Relaxation rate of a facilitated spin chain with a softened constraint

In equilibrium the sites of an infinite chain independently hold 0 or 1, with probabilities 1/2 and 1/2. Site i is redrawn at rate 1 if at least one of the sets {i − 2, i + 1}, {i − 2, i + 2}, {i − 1, i + 1} and {i + 1, i + 2} holds only 1's, and at rate 1/20 otherwise. Bound the generator's gap Δ.

All bounds are rounded outwards (lower ones down, upper ones up). The percentage width comes from the printed bounds, as does the percentage after “at least”, which is rounded down.

Minus the generator is H = Σhᵢ, where hᵢ = g(1 − average over site i), and the rate g depends on the context, which is written with a dot for that site. Comparison with independent sites gives Δ ≥ 1/20.

On 2 free sites (in parentheses) between fixed ones, the nonzero blocks of H are
00(00,01,10,11)00 (and 1 more with this spectrum): [[2,−1,−1,0], [−1,2,0,−1], [−1,0,2,−1], [0,−1,−1,2]]/40, eigenvalues 0, 1/20 (×2), 1/10
00(00,01,10,11)10: [[2,−1,−1,0], [−1,21,0,−20], [−1,0,21,−20], [0,−20,−20,40]]/40, characteristic polynomial x(40x − 21)(40x² − 63x + 4), eigenvalues 0, (63 − √3329)/80, 21/40, (63 + √3329)/80
00(00,01,10,11)11 (and 5 more with this spectrum): [[21,−20,−1,0], [−20,40,0,−20], [−1,0,21,−20], [0,−20,−20,40]]/40, characteristic polynomial x(x − 1)(40x² − 82x + 23), eigenvalues 0, (41 − √761)/40, 1, (41 + √761)/40
01(00,01,10,11)00 (and 3 more with this spectrum): [[2,−1,−1,0], [−1,21,0,−20], [−1,0,2,−1], [0,−20,−1,21]]/40, characteristic polynomial x(20x − 1)(800x² − 880x + 61), eigenvalues 0, 1/20, (22 − √362)/40, (22 + √362)/40
10(00,01,10,11)11 (and 2 more with this spectrum): [[2,−1,−1,0], [−1,2,0,−1], [−1,0,2,−1], [0,−1,−1,2]]/2, eigenvalues 0, 1 (×2), 2

On 3 free sites, the slowest blocks of H are
00(000,001,010,011,100,101,110,111)00: [[3,−1,−1,0,−1,0,0,0], [−1,3,0,−1,0,−1,0,0], [−1,0,3,−1,0,0,−1,0], [0,−1,−1,22,0,0,0,−20], [−1,0,0,0,3,−1,−1,0], [0,−1,0,0,−1,22,0,−20], [0,0,−1,0,−1,0,3,−1], [0,0,0,−20,0,−20,−1,41]]/40, characteristic polynomial x(20x − 1)(10x − 1)(320x² − 200x + 13)(6400x³ − 11040x² + 1924x − 77), eigenvalues 0, 1/20, 0.0599, (25 − √365)/80, 1/10, …
01(000,001,010,011,100,101,110,111)00: [[3,−1,−1,0,−1,0,0,0], [−1,22,0,−20,0,−1,0,0], [−1,0,22,−1,0,0,−20,0], [0,−20,−1,41,0,0,0,−20], [−1,0,0,0,3,−1,−1,0], [0,−1,0,0,−1,22,0,−20], [0,0,−20,0,−1,0,22,−1], [0,0,0,−20,0,−20,−1,41]]/40, characteristic polynomial x(20x − 1)(20x − 21)(800x² − 880x + 61)(16000x³ − 35200x² + 13360x − 981), eigenvalues 0, 1/20, (22 − √362)/40, 0.0972, 0.362, …

Upper bounds. A test function Σₓe^(ikx)uₓ gives Δ ≤ f/S, its Dirichlet form over its variance, per site. Below, [w] is 1 where the string w occurs and 0 elsewhere. For u = [0000] at k = 0, f sums probability × rate × |change|² over one direction of each move that contributes: 000(1→0)000 1/128 × 1/40 × 16; 000(1→0)001 1/128 × 1/40 × 9; 000(1→0)01 1/64 × 1/40 × 4; 000(1→0)10 1/64 × 1/40 × 1; 000(1→0)11 1/64 × 1/2 × 1; 100(1→0)000 1/128 × 1/40 × 9; 100(1→0)001 1/128 × 1/40 × 4; 100(1→0)01 1/64 × 1/40 × 1; 10(1→0)000 1/64 × 1/40 × 4; 10(1→0)001 1/64 × 1/40 × 1; 1(1→0)000 1/32 × 1/40 × 1. S is the Fourier sum of the covariances at all distances. The best few distinct bounds from each length of string, with k the best multiple of π/2 or π/3 for each u:
u | mean | covariance at distance 0, 1, … | k | S | f | Δ ≤
[0] | 1/2 | 1/4 | 0 | 1/4 | 187/1280 | 187/320
[00] | 1/4 | 3/16, 1/16 | 0 | 5/16 | 11/80 | 11/25
[10] | 1/4 | 3/16, −1/16 | π | 5/16 | 39/256 | 39/80
[000] | 1/8 | 7/64, 3/64, 1/64 | 0 | 15/64 | 3/64 | 1/5
[100] | 1/8 | 7/64, −1/64, −1/64 | π/2 | 9/64 | 9/128 | 1/2
[0000] | 1/16 | 15/256, 7/256, 3/256, 1/256 | 0 | 37/256 | 13/640 | 26/185
[00000] | 1/32 | 31/1024, 15/1024, 7/1024, 3/1024, … | 0 | 83/1024 | 127/10240 | 127/830
[000000] | 1/64 | 63/4096, 31/4096, 15/4096, 7/4096, … | 0 | 177/4096 | 301/40960 | 0.171
Optimizing u on 2, 3, 7, 9 sites (2, 4, 64, 256 parameters, 0.5 s) gives Δ ≤ 0.436, 0.180, 0.1186, 0.1177 at k = 0.

Lower bounds. Let εₘ be the least nonzero level of m consecutive terms with the worst fixed boundary. Terms more than 2 apart commute, so their products are ≥ 0, and ‖h‖ ≤ 1. Squaring the block and adding its translates, as Knabe did, then gives Δ ≥ (mεₘ − 2²)/(m − 2), which no length below makes positive. More flexibly, a semidefinite program makes Σᵢⱼhᵢhⱼ/(m − |i − j|) − γΣhᵢ/m + Y⊗1 − 1⊗Y ≥ 0 on the block, where Y acts on the excited states of m − 1 terms, within each class of strings that they connect. Over all translates Y cancels and only distant products are missing, so H² ≥ γH and Δ ≥ γ.
m | largest matrix | εₘ ≥ | that boundary | unknowns in Y | γ | seconds
3 | 8 | 1/20 | 00…00 | 96 | fails (≈ −0.070) | 0.04
4 | 16 | 1/20 | 00…00 | 448 | 0.0885 | 0.1
5 | 32 | 1/20 | 00…00 | 1920 | 0.106 | 2
6 | 64 | 1/20 | 00…00 | 7936 | 0.1144 | 68
7 | 128 | 0.049999 | 00…00 | – | not run | 0.1
8 | 256 | 0.049999 | 00…00 | – | not run | 0.6

What mattered at m = 5. Each version of that inequality is limited by a worst block state (uncertified), whose products at distance 0, 1, … add up to about the best γ, in units of its energy. With Y = 0 it has 60, 14, 19, 6, 1% of its energy on successive terms, whereas Y forces equal shares.
version | % of its energy in the leading contexts | products by distance | γ
Y = 0 | 00·11: 39, 00·00: 15, 00·10: 12, 00·01: 10, the rest: 24 | 0.628, −0.231, −0.512, 0.053, 0.004 | none
no products beyond distance 2 | 00·00: 25, 00·11: 19, 10·00: 12, 00·01: 10, the rest: 34 | 0.3933, −0.1489, −0.2077 | 0.0367
full | 00·00: 41, 00·11: 15, 10·00: 11, 00·01: 10, the rest: 23 | 0.265, −0.096, −0.105, 0.034, 0.010 | 0.106

So 0.1144 ≤ Δ ≤ 0.1177, a width of 2.8% of the upper bound. The level ε₈ ≤ 0.050001, with ≈0, ≈0, ≈0, ≈0, ≈0, ≈0, ≈0, 100% of its energy on successive terms (averaged over its degenerate states), lies at least 56% below Δ: the ends put it inside the bulk gap.